Lowest level of a polyomino of 15 squares with free and hard walls

· A B C ·
D E F G ·
· H I J K
L M N O ·

In the union of these 15 unit squares, a particle has the energy ∫|∇ψ|² + ∮αψ², so that ∂ψ/∂n + αψ = 0 on the boundary. Here α = ∞ (hard, ψ = 0) along the top of K; and α = 0 (free, or Neumann) on every other wall. Bound the lowest eigenvalue λ, in the continuum. Then bound the probabilities of some well-occupied squares.

Bounds, including those on probabilities, are rounded outwards (lower ones down, upper ones up). Gaps and the probabilities' ranges come from the printed bounds.

Along a straight run of squares, the energy per unit probability is at least the lowest level of an interval with the same length and end coefficients.

direction | runs | length | α at the ends | level ≥
along x | ABC | 3 | 0, 0 | 0
along x | DEFG, HIJK, LMNO | 4 | 0, 0 | 0
along y | AEHM, BFIN, CGJO | 4 | 0, 0 | 0
along y | D, L | 1 | 0, 0 | 0
along y | K | 1 | 0, ∞ | 2.4674

No square's two runs are cheaper than A's, so slicing gives only λ ≥ 0.

From above, try a piecewise bilinear ψ with these corner values:

 · 17 16 15 14  ·
19 18 16 13 12  ·
19 18 16 12  0  0
19 18 16 12  7  2
19 18 16 13 11  ·

Summed over A to O, ∫|∇ψ|² = (16 + 34 + 30 + 6 + 24 + 76 + 628 + 24 + 96 + 556 + 184 + 6 + 24 + 76 + 120)/6 = 950/3 and ∫ψ² = (10108 + 8116 + 6576 + 12324 + 10416 + 7348 + 3364 + 10416 + 7104 + 2428 + 268 + 12324 + 10416 + 7348 + 4218)/36 = 56387/18. So λ ≤ 5700/56387 ≤ 0.1011.

Hersch's method gives each shared edge its own number p, and adds p∫ψ² over that edge to the energy on one side and −p∫ψ² on the other, which changes nothing in total. Each square then separates into intervals with these Robin coefficients at their ends (α at walls), and λ is at least the lowest square's level. The table gives each interval's two coefficients and its ground state, with rounded constants and coordinates measured within the square, and adds up the exact levels, each rounded down.

square | x ends: ground state | y ends: ground state | level ≥
A | (0, 0.05): cos(0.222x) | (0, 0): 1 | 0.0491
B | (−0.05, 0.04): cosh(0.110(1−x) + 0.38) | (0.06, 0): cos(0.243(1−y)) | −0.0121 + 0.0588 = 0.0467
C | (−0.04, 0): cosh(0.201(1−x)) | (0.09, 0): cos(0.296(1−y)) | −0.0406 + 0.0873 = 0.0467
D | (0, 0.05): cos(0.222x) | (0, 0): 1 | 0.0491
E | (−0.05, 0.07): cos(0.128x + 0.37) | (0.03, 0): cos(0.172(1−y)) | 0.0163 + 0.0297 = 0.0460
F | (−0.07, 0.15): cos(0.260x + 0.26) | (0.04, −0.06): cosh(0.150y + 0.27) | 0.0676 − 0.0226 = 0.0450
G | (−0.15, 0): cosh(0.397(1−x)) | (0.34, −0.09): cos(0.450y − 0.65) | −0.1579 + 0.2023 = 0.0444
H | (0, 0.09): cos(0.296x) | (−0.01, −0.03): cosh(0.201y − 0.050) | 0.0873 − 0.0403 = 0.0470
I | (−0.09, 0.18): cos(0.268x + 0.32) | (0.02, −0.04): cosh(0.145y + 0.14) | 0.0716 − 0.0210 = 0.0506
J | (−0.18, 1.42): sin(0.829(1−x) + 0.53) | (−0.26, −0.34): cosh(0.796y − 0.34) | 0.6866 − 0.6332 = 0.0534
K | (−1.42, 0): cosh(1.55(1−x)) | (0, ∞): cos(πy/2) | −2.4122 + 2.4674 = 0.0552
L | (0, 0.05): cos(0.222x) | (0, 0): 1 | 0.0491
M | (−0.05, 0.09): cos(0.187x + 0.26) | (0, 0.01): cos(0.0998y) | 0.0350 + 0.0099 = 0.0449
N | (−0.09, 0.18): cos(0.268x + 0.32) | (0, −0.02): cosh(0.142y) | 0.0716 − 0.0202 = 0.0514
O | (−0.18, 0): cosh(0.437(1−x)) | (0, 0.26): cos(0.489y) | −0.1914 + 0.2389 = 0.0475

Hence λ ≥ 0.0444, set by G. Subdividing tightens this. Each row below uses the optimal p on its grid for the lower bound, and Rayleigh–Ritz with piecewise biquadratic functions for the upper one. Graded parts grow as 1:3:5:… from both ends.

parts per side | numbers p | functions | lower | upper | gap/upper | time
1 | 20 | 78 | 0.0479 | 0.0826 | 42% | 8 ms
2 equal | 100 | 276 | 0.0543 | 0.0775 | 30% | 20 ms
4 graded | 440 | 1032 | 0.0622 | 0.0728 | 15% | 50 ms
8 graded | 1840 | 3984 | 0.0663 | 0.0709 | 6.5% | 0.2 s
16 graded | 7520 | 15648 | 0.0683 | 0.0702 | 2.7% | 0.9 s

Add a potential ±v where the ground state has probability P. As a trial state it gives λ(±v) ≤ λ ± vP, so with λ ≤ 0.0702, Hersch's lower bounds on λ(+v) and λ(−v) confine P.

place | v | λ(+v) ≥ | λ(−v) ≥ | proved range of P | best trial state
D | 0.2 | 0.0843 | 0.0446 | 7.0% to 12.8% | 9.8%
L | 0.2 | 0.0830 | 0.0433 | 6.4% to 13.5% | 9.6%
A | 0.2 | 0.0835 | 0.0482 | 6.6% to 11.0% | 8.8%
E | 0.5 | 0.1062 | 0.0192 | 7.2% to 10.2% | 8.7%